How densely can bosons fill a Landau level with some angular momenta forbidden?

Bosons with two flavours occupy one Landau level of the infinite plane, with magnetic length 1, and m is a pair's relative angular momentum. We bound the greatest filling ν, in particles per flux quantum, at which (a) no pair has m = 0, 2 or 3; (b) no pair has m = 0, 1, 4 or 5.

Ceilings on ν are rounded up, and ratios come from the printed numbers.

The guiding centres Rⱼ have a structure factor s = ⟨|Σⱼ exp(ik·Rⱼ)|²⟩/N ≥ 0, averaged over angles and without the mean density's peak. Write x = k² and [f] = ∫s f exp(−x/2) dx. A particle has on average aₘ = 2ν − 2(−1)ᵐ + [Lₘ] ≥ 0 partners of relative angular momentum m, with Laguerre's Lₘ(x). Swapping a pair's flavours gives (−1)ᵐ, so the SU(2) generators' structure factor, also nonnegative, has moments [Lₘ]′ = 3 + (1/2)aₘ for even m and −3 − (3/2)aₘ for odd m. A nonnegative function has a nonnegative moment, and adding amplitudes until only ν is left caps ν. Interval arithmetic proves each inequality for all x ≥ 0.

(a) a₀ = a₂ = a₃ = 0. Laughlin's Π(zᵢ − zⱼ)⁴, in one flavour, reaches ν = 1/4.
W = 0.478L₀ + 0.0885L₁ + 0.3345L₂ + 0.119L₃ − 0.003L₄ − 0.018L₅ = 0.999 − 1.0125x + 0.4935x²/2 + 0.073x³/6 − 0.093x⁴/24 + 0.018x⁵/120 ≥ 0
Y = 0.114L₀ + 0.059L₁ + 0.033L₂ + 0.014L₃ + 0.006L₄ = 0.226 − 0.191x + 0.111x²/2 − 0.038x³/6 + 0.006x⁴/24 ≥ 0

x | 0.5 | 1 | 2 | 3.1 | 4 | 7 | 10 | 14.8
W | 0.556 | 0.242 | 0.001 | 0.279 | 0.837 | 3.393 | 3.966 | 0.099
Y | 0.144 | 0.084 | 0.019 | 0.002 | 0.009 | 0.036 | 0.033 | 1.019

So 0 ≤ [W] + [Y]′ + 0.018a₅ = 1.48 − 1.998ν, and ν ≤ 0.7408.

(b) a₀ = a₁ = a₄ = a₅ = 0. Laughlin's Π(zᵢ − zⱼ)⁶, in one flavour, reaches ν = 1/6.
W = 0.8715L₀ + 0.191L₁ − 0.0005L₂ − 0.0335L₃ − 0.02L₄ − 0.0085L₅ = 1 + 0.033x − 0.306x²/2 + 0.1985x³/6 − (1/16)x⁴/24 + 0.0085x⁵/120 ≥ 0
Y = 0.003L₀ + 0.001L₂ − 0.001L₃ − 0.001L₅ = 0.002 + 0.006x − 0.012x²/2 + 0.011x³/6 − 0.005x⁴/24 + 0.001x⁵/120 ≥ 0

x | 0.5 | 1 | 2 | 3.1 | 4 | 6.4 | 9.3 | 13.6
W | 0.982 | 0.911 | 0.679 | 0.397 | 0.207 | 0.008 | 0.132 | 0.236
Y | 0.004 | 0.004 | 0.002 | 0.001 | 0.003 | 0.015 | 0.035 | 0.336

So 0 ≤ [W] + [Y]′ + 0.032a₃ = 1.422 − 2ν, and ν ≤ 0.7110.

Optimized ceilings on ν follow, first from the pair constraints up to a given m, and last with one group of them left out.

Constraints | (a) | (b) | Time
m ≤ 3 | 1.0001 | – | 0.05 s
m ≤ 5 | 0.7353 | 0.6961 | 0.06 s
m ≤ 7 | 0.7059 | 0.6948 | 0.08 s
m ≤ 11 | 0.6871 | 0.6935 | 0.1 s
m ≤ 15 | 0.6813 | 0.6923 | 0.1 s
m ≤ 19 | 0.6805 | 0.6922 | 0.1 s
m ≤ 19 without aₘ ≥ 0 | 0.7552 | 0.7394 | –
m ≤ 19 without the flavour channel | 0.7248 | 0.6922 | –

So the greatest filling lies (a) between 1/4 and 0.6805, a ratio of 2.72; (b) between 1/6 and 0.6922, a ratio of 4.15. With pair constraints alone, the relaxations' optima begin with these uncertified amplitudes, where 0 means under 0.0005:

m | 0 | 1 | 2 | 3 | 4 | 5 | 6 | 7 | 8 | 9
(a) aₘ | 0 | 2.28 | 0 | 0 | 5.12 | 0 | 1.23 | 0.75 | 4.65 | 0
(b) aₘ | 0 | 0 | 5.52 | 0 | 0 | 0 | 0 | 5.12 | 4.58 | 0